# A lower bound that keeps the on-site repulsion, by freezing one spin at a time: the π electrons of the phenoxy radical with its O–C2 bond stretched to 1.75 Å

The phenoxy radical (C₆H₅O, SMILES [O]c1ccccc1, with its heavy atoms numbered from the left), with its O–C2 bond stretched from 1.24 to 1.75 Å. Bond lengths in Å: C2–C3, C2–C7 1.45; C3–C4, C6–C7 1.37; C4–C5, C5–C6 1.40. We keep 7 electrons in 7 atom-centred combinations of ROHF/6-31G orbitals of the doublet, and freeze the other 42. They are 1 = p(O), 2 = p(C2), 3 = p(C3), 4 = p(C4), 5 = p(C5), 6 = p(C6), 7 = p(C7). Only the Coulomb integrals (pp|qq) are kept, and the mean field of the others is included in h.

H = Σ h_pq E_pq + ½ Σ (pq|rs) (E_pq E_rs − δ_qr E_ps), where E_pq = a†_p↑ a_q↑ + a†_p↓ a_q↓. It is defined by these rounded integrals, in millihartree, with h_pq = h_qp and (pq|rs) = (qp|rs) = (rs|pq). Any others are zero.
h11 = −1643, h22 = −1915, h33 = −1802, h44 = −1745, h55 = −1724, h66 = −1745, h77 = −1802, h12 = −63, h13 = 6, h17 = 6, h23 = −127, h24 = 12, h25 = −7, h26 = 12, h27 = −127, h34 = −145, h35 = 13, h36 = −7, h37 = 8, h45 = −139, h46 = 12, h47 = −7, h56 = −139, h57 = 13, h67 = −145
(11|11) = 817, (11|22) = 281, (11|33) = 182, (11|44) = 127, (11|55) = 113, (11|66) = 127, (11|77) = 182, (22|22) = 629, (22|33) = 316, (22|44) = 201, (22|55) = 177, (22|66) = 201, (22|77) = 316, (33|33) = 628, (33|44) = 327, (33|55) = 205, (33|66) = 178, (33|77) = 201, (44|44) = 629, (44|55) = 323, (44|66) = 203, (44|77) = 178, (55|55) = 628, (55|66) = 323, (55|77) = 205, (66|66) = 629, (66|77) = 327, (77|77) = 628

Proved bounds are rounded outwards, gaps and percentages come from the printed bounds, and a number after “at most” is rounded up. Means, estimates and other approximate numbers below are rounded one at a time, so a list of them can miss its exact total in the last digit, and one that shows as zero may just be small.

The aim is to bound the lowest energy E of 7 electrons from below, by an argument whose matrices have only one row for each orbital. Write n1 = E_11, T12 = E_12 + E_21 and so on, and |A|² = A†A.

## A trial state

For an upper bound use a Gutzwiller state ψ. Start from the determinant with these molecular orbitals, given as unnormalized combinations of orbitals 1 to 7:
two electrons in each of (−1, 0, 14, 20, 13, 0, −6), (−1, 0, −6, 0, 13, 20, 14) and (9, 20, 12, 0, −6, 0, 12)
one up electron in (20, −3, −4, 0, 3, 0, −4)
Expand it in occupations of the original orbitals, and multiply each term by g_p for every doubly occupied p, with g = (0.3, 0.65, 0.65, 0.7, 0.65, 0.7, 0.65).
Summing exactly over its 1156 determinants gives, for the occupations and the main hops,
⟨n1⟩ ≈ 1.01, ⟨n2⟩ ≈ 1.04, ⟨n3⟩ ≈ 0.97, ⟨n4⟩ ≈ 1.02, ⟨n5⟩ ≈ 0.96, ⟨n6⟩ ≈ 1.02, ⟨n7⟩ ≈ 0.97, ⟨T12⟩ ≈ 0.32, ⟨T23⟩ ≈ 1.21, ⟨T27⟩ ≈ 1.21, ⟨T34⟩ ≈ 1.30, ⟨T45⟩ ≈ 1.24, ⟨T56⟩ ≈ 1.24, ⟨T67⟩ ≈ 1.30
The one-electron part of H has the mean −13415.55 and the repulsion 5065.04, both rounded up, so E ≤ −8350.5.

## Dropping the fluctuations

Measure the charges from round values near their means, δn = n − (1, 1, 1, 1, 1, 1, 1), and let W = ½ Σ (pp|qq) δn_p δn_q, summed over all p and q. Then
H − W = −6987 − 222.5 n1 − 108.5 n2 − 79 n3 − 71.5 n4 − 64 n5 − 71.5 n6 − 79 n7 − 63 T12 + 6 T13 + 6 T17 − 127 T23 + 12 T24 − 7 T25 + 12 T26 − 127 T27 − 145 T34 + 13 T35 − 7 T36 + 8 T37 − 139 T45 + 12 T46 − 7 T47 − 139 T56 + 13 T57 − 145 T67
Call the matrix of this one-electron operator F. Its eigenvalues, rounded down and checked exactly, are −341.7, −256, −223.3, −188.5, 31.1, 52.7 and 229.4. The Coulomb matrix (pp|qq) is positive definite, so dropping W and filling the lowest levels gives Onsager's bound, E ≥ −6987 − 2·341.7 − 2·256 − 2·223.3 − 188.5 = −8817.5.

That is about 467.0 below the upper bound, and ⟨W⟩ in ψ accounts for 369.9 of it, because hopping keeps the charges fluctuating:
⟨δn1²⟩ ≈ 0.02, ⟨δn2²⟩ ≈ 0.36, ⟨δn3²⟩ ≈ 0.36, ⟨δn4²⟩ ≈ 0.37, ⟨δn5²⟩ ≈ 0.36, ⟨δn6²⟩ ≈ 0.37, ⟨δn7²⟩ ≈ 0.36

## How much on-site repulsion can be kept

The next argument can handle on-site terms ½ u_p δn_p², so take as much of them out of W as leaves the rest a sum of squares. Then Σ u_p c_p² can't exceed Σ (pp|qq) c_p c_q for any charges c that add up to zero. The tightest limits from moving one charge between two orbitals, along with the tightest for each orbital, are
u1 + u2 ≤ 884, u2 + u3 ≤ 625, u2 + u7 ≤ 625, u3 + u4 ≤ 603, u4 + u5 ≤ 611, u5 + u6 ≤ 611, u6 + u7 ≤ 603
W is smallest on a pattern of charges near c = (0, 1, −1, 1, −1, 1, −1), which gives the limit u2 + u3 + u4 + u5 + u6 + u7 ≤ 1273.
Each unit of u_p gains about ½ ⟨δn_p²⟩, and the estimates here use unrounded values. Equal values can go up to about 211, for an estimated gain of 231. By this estimate, it is better to spend where the fluctuation is largest for its coefficient in these limits. Within the limits from every possible c, we maximize a weighted sum of the √(u_p + ū), where ū is the limit for equal values. We try weighting by the fluctuations, and then by how fast each u_p raises the next argument's bound, and keep the u with the higher bound. Tuning numerically gives
u = (692, 152, 260, 168, 248, 168, 260), with an estimated gain of 235.
With these values, the rest of W is smallest on a pattern of charges near c = (3, −2, 0, 0, −1, 0, 0), which gives the limit 9 u1 + 4 u2 + u5 ≤ 7155.
The δn add up to zero, so eliminate δn7 from W′ = W − ½ Σ u_p δn_p² and complete the square in each of the others in turn. The weights are about 65, 18, 48, 41, 24 and 6.1, all positive, so W′ ≥ 0, and dropping it leaves a Hubbard model.

## Freezing one spin at a time

Let z_p = n_p − 1 and s_pσ = 2 a†_pσ a_pσ − 1, which is ±1. Then ½ u_p z_p² = Δ_p (1 + s_p↑ s_p↓), with Δ = u/4. Following Langer and Mattis, give half of this interaction to each spin. The up electrons then move in a potential ±Δ_p that the down electrons set:
K↑ = Σ M_pq (a†_p↑ a_q↑ − ½ δ_pq), with M_pq = f_pq + δ_pq Δ_p s_p↓,
and likewise for K↓. Off the diagonal, f = F. On it, f_pp = F_pp − u_p z̄_p − μ − v_p, where z̄ = z − δn is roughly the mean of z, and μ is a chemical potential, which is tuned, and usually puts zero between the filled and empty eigenvalues of f, or near a half-filled one. The terms v_p z_p are held back to cancel ones that the squares will produce, so v is adjusted to match those, both before and after the squares are rounded. Take
Δ = (173, 38, 65, 42, 62, 42, 65)
z̄ = (0, 0, 0, 0, 0, 0, 0)
μ = −123
v = (−47.5, −1.5, 1, 1.5, 5, 1.5, 4)
Then f has the diagonal (−52, 16, 43, 50, 54, 50, 40). The constant gains tr F + Σ Δ + ½ Σ u z̄² + μ Σ z, and becomes −6987 − 696 + 487 = −7196. So
H ≥ K↑ + K↓ − 7196 − 47.5 z1 − 1.5 z2 + z3 + 1.5 z4 + 5 z5 + 1.5 z6 + 4 z7

For two vectors χ and φ, let C = Σ χ_p a_p↑ and B = Σ (Mφ)_p a_p↑. The s_p↓ commute with every a_q↑, so B†B + BB† is just |Mφ|², and the terms with six fermion operators cancel between these two squares:
|wC + B|² + |wC† − B†|² = w² |χ|² + |Mφ|² + w ([C†, B] + [B†, C])
If the χ and φ run over dual bases, the commutators add up to 4K↑. Since s² = 1, |Mφ|² = φ·Qφ + 2 Σ Δ_p φ_p (fφ)_p s_p↓, where Q = f² + Δ². So, dividing by 4w and adding the two spins,
K↑ + K↓ ≥ −Σ (w |χ|² + φ·Qφ/w)/2 − Σ r_p z_p, with r_p = Δ_p Σ φ_p (fφ)_p/w,
where the unlabelled sums run over the basis, and each member has its own w > 0. Call the first sum the cost. The lower triangle of Q, rounded, is
1: 36674
2: 744, 38264
3: 7995, −10802, 43546
4: −1668, 21213, −16956, 44947
5: 597, −7128, 23382, −18184, 45789
6: −1668, 21213, −6882, 22695, −18184, 44947
7: 7977, −10421, 19028, −6861, 23343, −16521, 43297

## Choosing the basis

The simplest choice makes χ = φ each orbital in turn, with w = √Q_pp. The cost is then about 192 + 196 + 209 + 212 + 214 + 212 + 208 = 1443, which would give about −8639 if the terms in z still cancelled. That wastes the off-diagonal part of Q. Replacing the basis vector φ⁽ᵏ⁾ by φ⁽ᵏ⁾ − x φ⁽ʲ⁾, and χ⁽ʲ⁾ by χ⁽ʲ⁾ + x χ⁽ᵏ⁾, keeps the bases dual. To second order it is best at x = Q_jk/(w_j (w_j + w_k)), where it gains Q_jk²/(2 w_j w_k (w_j + w_k)). These are the pairs with a Q_jk that is not rounded to zero, or the twelve largest if there are more, worked out from the unrounded Q.

| j, k | x | estimated gain |
| --- | --- | --- |
| 2, 3 | −0.14 | 3.5 |
| 2, 4 | 0.27 | 13.3 |
| 2, 6 | 0.27 | 13.3 |
| 2, 7 | −0.13 | 3.3 |
| 3, 4 | −0.19 | 7.7 |
| 3, 5 | 0.27 | 14.5 |
| 3, 7 | 0.22 | 10.0 |
| 4, 5 | −0.20 | 8.6 |
| 4, 6 | 0.25 | 13.5 |
| 5, 6 | −0.20 | 8.6 |
| 5, 7 | 0.26 | 14.5 |
| 6, 7 | −0.19 | 7.4 |

No basis can bring the cost below the trace of √Q, which is about 1338. That is reached when Σ w χχᵀ = √Q, so take the χ from completing squares in √Q, which to first order gives the x above. We choose the basis before the last adjustment of v, and so with a Q slightly different from the one shown. The dual vectors φ form a triangular matrix. Round it to one decimal, move entries below its diagonal by 0.1 where that lowers the cost, and drop those that gain almost nothing. The χ are then the exact duals of the φ, and are shown rounded. Each w is near √(φ·Qφ/|χ|²), and each cost (w |χ|² + φ·Qφ/w)/2 is rounded up.

| φ | χ | φ·Qφ | w | cost |
| --- | --- | --- | --- | --- |
| (1, 0, 0, 0, 0, 0, 0) | (1, 0, 0.1, −0.02, 0.02, 0, 0.12) | 36674 | 189 | 194 |
| (0, 1, 0, 0, 0, 0, 0) | (0, 1, −0.1, 0.22, −0.042, 0.242, −0.131) | 38264 | 184 | 208.5 |
| (−0.1, 0.1, 1, 0, 0, 0, 0) | (0, 0, 1, −0.2, 0.22, 0.016, 0.222) | 40521 | 189 | 214.8 |
| (0, −0.2, 0.2, 1, 0, 0, 0) | (0, 0, 0, 1, −0.1, 0.22, 0.058) | 33816 | 178 | 189.5 |
| (0, 0, −0.2, 0.1, 1, 0, 0) | (0, 0, 0, 0, 1, −0.2, 0.22) | 35669 | 181 | 197.1 |
| (0, −0.2, −0.1, −0.2, 0.2, 1, 0) | (0, 0, 0, 0, 0, 1, −0.1) | 28758 | 169 | 170.5 |
| (−0.1, 0.1, −0.2, −0.1, −0.2, 0.1, 1) | (0, 0, 0, 0, 0, 0, 1) | 28018 | 167 | 167.4 |

They give r ≈ (−48.4, −1.3, 1.3, 1.4, 5.6, 1.7, 3.4). Since |z_p| ≤ 1, what is left of Σ (v_p − r_p) z_p is at least −2.9. Hence
E ≥ −7196 − 194 − 208.5 − 214.8 − 189.5 − 197.1 − 170.5 − 167.4 − 2.9 = −8540.7
which closes 59% of the gap between Onsager's bound and the upper bound.

## Where the slack is

The lower bound is at most 190.2 below the upper bound. Evaluating each nonnegative part in ψ shows where that slack lies.

| part | slack |
| --- | --- |
| W′, the repulsion that was dropped | 135.2 |
| the squares of the first row | 13.7 |
| the squares of the second row | 10.0 |
| the squares of the third row | 6.0 |
| the squares of the fourth row | 5.5 |
| the squares of the fifth row | 6.1 |
| the squares of the sixth row | 5.2 |
| the squares of the seventh row | 5.4 |
| rounding, and the leftover terms in z | 3.2 |
| rounding of the total and of the rows above | −0.1 |

## Result

So −8540.7 ≤ E ≤ −8350.5 is proved for this Hamiltonian. The window is 190.2 millihartree wide. Diagonalizing in floating point gives E ≈ −8374.0, which isn't part of the proof.